4 to 15 fermions held together by a linear potential in two dimensions

N identical fermions move in the two-dimensional continuum at zero total momentum, with H = Σpᵢ²/2m + Σv(rᵢⱼ) over all pairs and v(r) = r. Units are ħ = m = 1. All have the same spin. Bound the bottom E of the spectrum for N = 4, 9 and 15.

Bounds are rounded outwards (lower ones down, upper ones up), with each boson energy in the summary rounded up. Gaps come from the printed numbers.

Pairs. At zero total momentum H is the sum over pairs of ap² + v with a = 2/N (Hall–Post), so an even pair is above that operator's lowest even level, and an odd pair above its lowest odd one. Here every pair is odd.
Stars. H is also half the sum, over each choice of a central particle, of the others moving independently around it in ap² + v with a = 1/(N − 1) (Lévy-Leblond). They must fill its levels by Pauli's rule. Let Fₙ be the sum of the lowest n states; labels such as 1p count the levels within a partial wave. A spin state with n particles then contributes [(N − n)Fₙ + nFₙ₋₁]/2.
Upper bounds come from determinants of oscillator orbitals, the lowest being exp(−r²/2s), filled in the order x, y, xx, xy, …. With Q quanta, their internal kinetic energy is (Q + (N − 1))/2s, and their potential energy is a sum of Talmi integrals Iₖ, the means of v in the densities r²ᵏ exp(−r²/2s). As v is concave in r², any tangent α + λr² lies above it, and that solvable problem bounds E from the same side (envelope theory).

N = 4. At a = 1/2 the even and odd levels are at least 1.378 and 2.279. So E ≥ 6 × 2.279 ≥ 13.67. At a = 1/3 the lowest states are at or above 1.204 (1s) and 1.991 (1p ×2), so E ≥ 2 F₃ = 2 × 5.186 ≥ 10.37. The determinant has Q = 4 and ⟨H⟩ = 3.5/s + (25/4)I₁ − (5/2)I₂ + (9/4)I₃. At s = 0.696, I₀, I₁, … ≈ 1.046, 1.568, 1.960, 2.287, so ⟨H⟩ ≈ 5.03 + 10.05 and E ≤ 15.08. The tangent at r = 1.76 has α ≈ 0.8800 and λ ≈ 0.2841, so E ≤ 6α + 7√(8λ) ≤ 15.84.

N = 9. At a = 2/9 the even and odd levels are at least 1.052 and 1.739. So E ≥ 36 × 1.739 ≥ 62.60. At a = 1/8 the lowest states are at or above 0.868 (1s), 1.436 (1p ×2), 1.835 (2s), 1.908 (1d ×2) and 2.246 (2p ×2), so E ≥ 4.5 F₈ = 4.5 × 13.883 ≥ 62.47. The determinant has Q = 17 and ⟨H⟩ = 12.5/s + (285/8)I₁ − 39I₂ + (459/8)I₃ − (147/4)I₄ + (75/4)I₅. At s = 0.45, I₀, I₁, … ≈ 0.8407, 1.261, 1.576, 1.839, 2.069, 2.276, so ⟨H⟩ ≈ 27.78 + 55.61 and E ≤ 83.39. The tangent at r = 1.63 has α ≈ 0.81500 and λ ≈ 0.30675, so E ≤ 36α + 25√(18λ) ≤ 88.09.

N = 15. At a = 2/15 the even and odd levels are at least 0.887 and 1.467. So E ≥ 105 × 1.467 ≥ 154.0. At a = 1/14 the lowest states are at or above 0.720 (1s), 1.191 (1p ×2), 1.522 (2s), 1.583 (1d ×2), 1.864 (2p ×2), 1.932 (1f ×2), 2.144 (3s), 2.183 (2d ×2) and 2.252 (1g ×2), so E ≥ 7.5 F₁₄ = 7.5 × 24.144 ≥ 181.0. The determinant has Q = 40 and ⟨H⟩ ≈ 27/s + 267.0 √s. At s = 0.345, ⟨H⟩ ≈ 78.3 + 156.8 and E ≤ 235.1. The tangent at r = 1.58 has α ≈ 0.7900 and λ ≈ 0.3165, so E ≤ 105α + 54√(30λ) ≤ 249.4.

Summary. The first bound puts every pair in the even level. The gap is between the best lower bound and the upper one, relative to the trial state's kinetic energy.
N | no Pauli rule | parity | stars | upper bound | gap
4 | 8.26 | 13.67 | 10.37 | 15.08 | 28% (parity)
9 | 37.87 | 62.60 | 62.47 | 83.39 | 75% (parity)
15 | 93.1 | 154.0 | 181.0 | 235.1 | 69% (stars)
Subtracting the energy of a Gaussian state of as many bosons proves that antisymmetry costs at least 13.67 − 8.31 = 5.36 for N = 4, 62.60 − 38.03 = 24.57 for N = 9 and 181.0 − 93.6 = 87.4 for N = 15.